The best order of 6 unequal inverse-square repellers on a ring

6 classical particles move on a circle of radius 1: 2 of kind A (charge q = 1), 1 of kind B (charge q = 2), 1 of kind C (charge q = 3), 1 of kind D (charge q = 4) and 1 of kind E (charge q = 6). A pair at chord distance r adds qq′/r². Find the order in the ground state, and enclose its energy E₀.

Bounds, including the cost of other orders, are rounded outwards (lower ones down, upper ones up), and the closest rival's energy down and its slack up. Percentages come from the printed bounds.

Clusters first. Each pair is best off diametrically opposite, which gives AA 1 × 0.25, AB 2 × 0.5, AC 2 × 0.75, AD 2 × 1, AE 2 × 1.5, BC 1 × 1.5, BD 1 × 2, BE 1 × 3, CD 1 × 3, CE 1 × 4.5, DE 1 × 6. So E₀ ≥ 27.75. The sum of a triple's three such pair energies has the minimum (certified as below) AAB 1.640 (×1), AAC 2.250 (×1), AAD 2.843 (×1), AAE 4.000 (×1), ABC 3.547 (×2), ABD 4.448 (×2), ABE 6.204 (×2), ACD 5.977 (×2), ACE 8.311 (×2), ADE 10.364 (×2), BCD 8.552 (×1), BCE 11.638 (×1), BDE 14.186 (×1), CDE 17.770 (×1). Each pair lies in 4 triples, and dividing the total by 4 gives E₀ ≥ 35.14. The 15 clusters of 4, divided by 6, give 42.31. The 6 clusters of 5, divided by 4, give 49.57.

In a fixed cyclic order a pair's angle θ stays between 0 and 2π, and with r = 2 sin(θ/2) its energy has a second derivative of at least (1/8)qq′. Under shifts δ with Σqδ = 0, the pairs' Taylor terms ½ × (1/8)qq′(δ − δ′)² add up to (17/16)Σqδ², as Σq = 17. So trial angles with net torques G (per radian) bound their whole order by E ≥ E_trial − Σ (4/17)G²/q. Take ACBDAE at 0, 51.1, 110.9, 176, 232.5, 296.6 degrees. For each later particle, a row gives the distance, the pair energy and the torque on that particle, each calculated from the angles.
A₁ | 0.863, 4.03186, 8.434 | 1.647, 0.73706, 0.508 | 1.999, 1.00122, 0.035 | 1.794, 0.3108, −0.153 | 1.051, 5.43241, −8.796
C₂ | 0.997, 6.03646, 10.498 | 1.773, 3.81644, 1.991 | 2, 0.75011, −0.009 | 1.682, 6.3618, −4.092
B₃ | 1.076, 6.90889, 10.824 | 1.746, 0.65617, 0.367 | 1.998, 3.00744, −0.15
D₄ | 0.947, 4.46366, 8.307 | 1.737, 7.95207, 4.536
A₅ | 1.061, 5.32672, 8.508
particle | G | slack
A₁ | −0.028 | 0.000184
C₂ | 0.046 | 0.000166
B₃ | −0.035 | 0.000144
D₄ | 0.007 | 2.88×10⁻⁶
A₅ | 0.004 | 3.76×10⁻⁶
E₆ | 0.006 | 1.41×10⁻⁶
The rows' pair energies sum to 11.51335 + 16.96481 + 10.5725 + 12.41573 + 5.32672. The minimum for ACBDAE is therefore in [56.79260, 56.79312].

trial for ACBDAE | lower | upper | gap/E₀
equal spacing | 45 | 58 | 23%
equilibrium rounded to 5° | 53.5 | 57.0 | 6.2%
equilibrium rounded to 1° | 56.758 | 56.796 | 0.067%
equilibrium rounded to 0.1° | 56.79260 | 56.79312 | 0.00092%
Measured from the final upper bound, the cluster bounds leave 51%, 38%, 26% and 13%.

The closest rival, ACBEAD, taken at 0, 50.3, 110.4, 184.6, 248.7, 305.1, has the torques 0.011, 0.03, −0.002, 0.017, −0.001, −0.055, so it can't go below its energy less its slack, 56.8890 − 0.0003 = 56.8887. Certifying all 30 orders (up to rotation and reflection) at their equilibria, in interval arithmetic, took 0.04 s. The table has the lowest 14 and the highest two.
rank | order | spacings, each to the nearest degree | E, at least
1 | ACBDAE | 51, 60, 65, 57, 64, 63 | 56.79308
2 | ACBEAD | 50, 60, 74, 64, 56, 55 | 56.8890
3 | ABDCAE | 45, 65, 73, 51, 63, 63 | 56.919
4 | ACADBE | 51, 50, 55, 66, 75, 63 | 56.920
5 | ABCDAE | 45, 59, 72, 57, 64, 63 | 56.929
6 | ABEACD | 45, 73, 63, 51, 72, 55 | 57.015
7 | ABEADC | 44, 73, 64, 57, 72, 50 | 57.087
8 | ABDACE | 45, 65, 55, 51, 82, 63 | 57.093
9 | AADCBE | 37, 54, 72, 60, 74, 62 | 57.127
10 | ABCEAD | 44, 59, 82, 64, 56, 54 | 57.157
11 | ABECAD | 45, 74, 82, 51, 55, 54 | 57.200
12 | ABDAEC | 44, 64, 56, 64, 82, 50 | 57.204
13 | AADBCE | 37, 54, 65, 60, 82, 62 | 57.221
14 | AACDBE | 36, 49, 72, 66, 74, 62 | 57.237
29 | AABCED | 35, 43, 59, 82, 88, 53 | 58.02
30 | AABDEC | 35, 43, 64, 88, 81, 49 | 58.11
The first equilibrium's energy is at most 56.79309. So 56.79308 ≤ E₀ ≤ 56.79309, and the ground state is ACBDAE. Any inequivalent order costs at least 0.095 more, about 0.17% of E₀.